Sturm sequences for eight bosons that pair into molecules

Atoms a and molecules b are bosons with a†a + 2b†b = 8, and H = Ub†²b² + δb†b + g(b†a² + h.c.). Enclose the two lowest levels E₀ and E₁ for
  (a) U = −1, δ = 4, g = 3
  (b) U = 1, δ = 8, g = 1
  (c) U = −1, δ = −3, g = 1
  (d) U = −2, δ = 1, g = 1

Bounds are rounded outwards (lower ones down, upper ones up), and square roots are rounded up. Percentages come from the rounded numbers as printed, and are rounded up.

(a) In the states with k molecules, for k = 0 to 4, H is tridiagonal, and the squared element from k to k + 1 is cₖ = g²(k + 1)(8 − 2k)(7 − 2k). The diagonal is d = (0, 4, 6, 6, 4), and c = (504, 540, 324, 72). With √c ≤ (22.5, 23.3, 18, 8.5), Gershgorin gives E₀ ≥ −41.8. Gaussian elimination writes H − E as a sum of squares, weighted by the pivots q₀ = d₀ − E and qₖ₊₁ = dₖ₊₁ − E − cₖ/qₖ. By Sylvester's law of inertia, as many are negative as there are levels below E. They are exact fractions, shown rounded:
E | pivots (rounded) | levels below E
−31.4 | 31.40, 19.35, 9.49, 3.26, 13.35 | 0
−31.3 | 31.30, 19.20, 9.17, 1.97, −1.17 | 1
−9.9 | 9.90, −37.01, 30.49, 5.27, 0.25 | 1
−9.8 | 9.80, −37.63, 30.15, 5.05, −0.45 | 2
So −31.4 < E₀ < −31.3 and −9.9 < E₁ < −9.8. E₁ − E₀ is 21.5 to within 0.5%.

(b) The diagonal is d = (0, 8, 18, 30, 44), and c = (56, 60, 36, 8). With √c ≤ (7.5, 7.8, 6, 2.9), Gershgorin gives E₀ ≥ −7.5.
E | pivots (rounded) | levels below E
−5.3 | 5.30, 2.73, 1.35, 8.71, 48.38 | 0
−5.2 | 5.20, 2.43, −1.48, 59.47, 49.07 | 1
7.9 | −7.90, 7.19, 1.75, 1.57, 31.00 | 1
8 | −8.00, 7.00, 1.43, −3.20, 38.50 | 2
So −5.3 < E₀ < −5.2 and 7.9 < E₁ < 8. E₁ − E₀ is 13.2 to within 0.8%.

(c) The diagonal is d = (0, −3, −8, −15, −24), and c = (56, 60, 36, 8). With √c ≤ (7.5, 7.8, 6, 2.9), Gershgorin gives E₀ ≥ −26.9.
E | pivots (rounded) | levels below E
−25.1 | 25.10, 19.87, 14.08, 7.54, 0.04 | 0
−25 | 25.00, 19.76, 13.96, 7.42, −0.08 | 1
−19.1 | 19.10, 13.17, 6.54, −1.40, 0.81 | 1
−19 | 19.00, 13.05, 6.40, −1.62, −0.07 | 2
So −25.1 < E₀ < −25 and −19.1 < E₁ < −19. E₁ − E₀ is 6 to within 1.7%.

(d) The diagonal is d = (0, 1, −2, −9, −20), and c = (56, 60, 36, 8). With √c ≤ (7.5, 7.8, 6, 2.9), Gershgorin gives E₀ ≥ −22.9.
E | pivots (rounded) | levels below E
−20.9 | 20.90, 19.22, 15.78, 9.62, 0.07 | 0
−20.8 | 20.80, 19.11, 15.66, 9.50, −0.04 | 1
−13.7 | 13.70, 10.61, 6.05, −1.25, 0.08 | 1
−13.6 | 13.60, 10.48, 5.88, −1.53, −1.16 | 2
So −20.9 < E₀ < −20.8 and −13.7 < E₁ < −13.6. E₁ − E₀ is 7.2 to within 1.4%.